¹⁵N in the p1/2–s1/2–d5/2 shell model with a Gaussian force

¹⁵N is modelled as one proton and two neutrons outside an inert ¹²C core, in the finite basis of the orbits 0p1/2, 1s1/2 and 0d5/2 at ε = 0, 3.1 and 3.9 MeV. They interact only through the force v exp(−r₁₂²/b²), for oscillator orbitals of length b, with v = −30, −30, 0 and 0 MeV in triplet-even, singlet-even, triplet-odd and singlet-odd states. Bound the ground-state energy E, the lowest of 76 levels.

Bounds are rounded outwards (lower ones down, upper ones up). Gaps come from the printed numbers.

Diagonal elements of the interaction V, in MeV:
p1/2–p1/2, J = 0, 1: −1.71, −2.57
p1/2–s1/2, J = 0, 1: −2.89, −1.92 (T = 0) and 0, −0.96 (T = 1)
p1/2–d5/2, J = 2, 3: −2.52, −2.14 (T = 0) and −0.09, −1.50 (T = 1)
s1/2–s1/2, J = 0, 1: −2.44, −2.44
s1/2–d5/2, J = 2, 3: −0.93, −2.32 (T = 0) and −1.39, 0 (T = 1)
d5/2–d5/2, J = 0…5: −2.48, −1.45, −0.89, −1.20, −0.47, −2.35
Between J = 0 pairs in p1/2, s1/2, d5/2, V ≈ [−1.71, −0.39, −1.60; −0.39, −2.44, −0.80; −1.60, −0.80, −2.48].

Average over all determinants of protons (p1/2)¹, neutrons (p1/2)². Pair counts times means of the unrounded V, isospin 0 then 1, are 1.5·(−2.566) + 1.5·(−1.711) for p1/2–p1/2. With Σε = 0, this centroid gives E ≤ −6.41.

H is the sum over 3 pairs of V + (ε₁ + ε₂)/2, whose lowest eigenvalues, with their (J, T), are at least −2.748 (1⁺, 0), −2.533 (0⁺, 1), −1.337 (0⁻, 0) and −0.574 (2⁻, 0). So E ≥ 3·(−2.748) ≥ −8.25.

Minimizing ⟨H⟩ over two-body density matrices that obey necessary conditions gives a lower bound. Coupled to good angular momentum, the matrix has 30 entries, with ⟨T²⟩ ≥ 3/4. D, Q and G require ⟨O†O⟩ ≥ 0 for O = aa, a†a† and a†a, and T1 and T2 require ⟨O†O + OO†⟩ ≥ 0 for a†a†a† and a†a†a, in blocks labelled by the rank, parity and isospin of O. Where a row's optimum clearly violates a block not yet imposed, one is named.
conditions | blocks, largest size | E ≥ | gap | violated eigenvalue | time
D | 16, 3 | −7.920 | 20% | G(3⁻, 0): −0.030 | 20 ms
DQ | 32, 3 | −7.920 | 20% | G(3⁻, 0): −0.030 | 30 ms
DG | 36, 3 | −7.291 | 4.7% | T2(3/2⁻, 1/2): −0.0050 | 40 ms
DQG | 52, 3 | −7.291 | 4.7% | T2(3/2⁻, 1/2): −0.0050 | 50 ms
+T1 | 75, 8 | −7.291 | 4.7% | T2(3/2⁻, 1/2): −0.0050 | 90 ms
+T2 | 102, 24 | −7.189 | 2.2% | – | 0.2 s
From above, Hartree–Fock (80 ms) gives −6.415 and diagonalization in the better parity sector (33 states, 9 ms) gives −7.095. So −7.189 ≤ E ≤ −7.095 MeV, with the lower bound from the +T2 row, whose own certificate isn't printed. Gaps to that upper bound are shares of 4.19 MeV, the depth of V's lowest eigenvalue.

In the trial state, the DQG certificate's squares make up its gap of 0.196 MeV (D 68%, G 32%). Of its 20 G blocks, these matter most. Listed, from unrounded values, are the lowest eigenvalue at the DQ optimum, the MeV lost if the block is dropped, its squares' value in the trial state, and the main transitions in its leading square.
block | eigenvalue | loss | value | transitions
(3⁻, 0) | −0.03 | 0.089 | 0.04 | 97% d5/2→p1/2
(1⁺, 0) | −0.02 | 0.054 | 0.01 | 96% d5/2→d5/2
(2⁺, 0) | −0.02 | 0.038 | 0.01 | 65% s1/2→d5/2, 35% d5/2→s1/2

The orbits' occupations (uncertified), and the number of pairs in the fullest J = 0 isotriplet, with I the total spin:
optimum | p1/2 | s1/2 | d5/2 | pairs | ⟨I²⟩
DQ | 2.63 | 0.07 | 0.29 | 1.50 | −1.6
DQG | 2.77 | 0.03 | 0.19 | 1.50 | 0.4
+T1 | 2.77 | 0.03 | 0.19 | 1.50 | 0.4
+T2 | 2.80 | 0.03 | 0.17 | 1.49 | 0.6
Hartree–Fock | 3.00 | 0 | 0 | 1.50 | 0.8
diagonalization | 2.84 | 0.02 | 0.14 | 1.45 | 0.8
The +T2 optimum is still no state, as an odd number of nucleons has ⟨I²⟩ ≥ 3/4.

With ⟨H⟩ ≤ −7.09 added, the last rung proves that the lowest state has, on average, 2.63 to 2.92 nucleons in p1/2, 0.00 to 0.13 in s1/2 and 0.06 to 0.32 in d5/2. So p1/2 holds at least 0.08 fewer than the 3 of simple filling.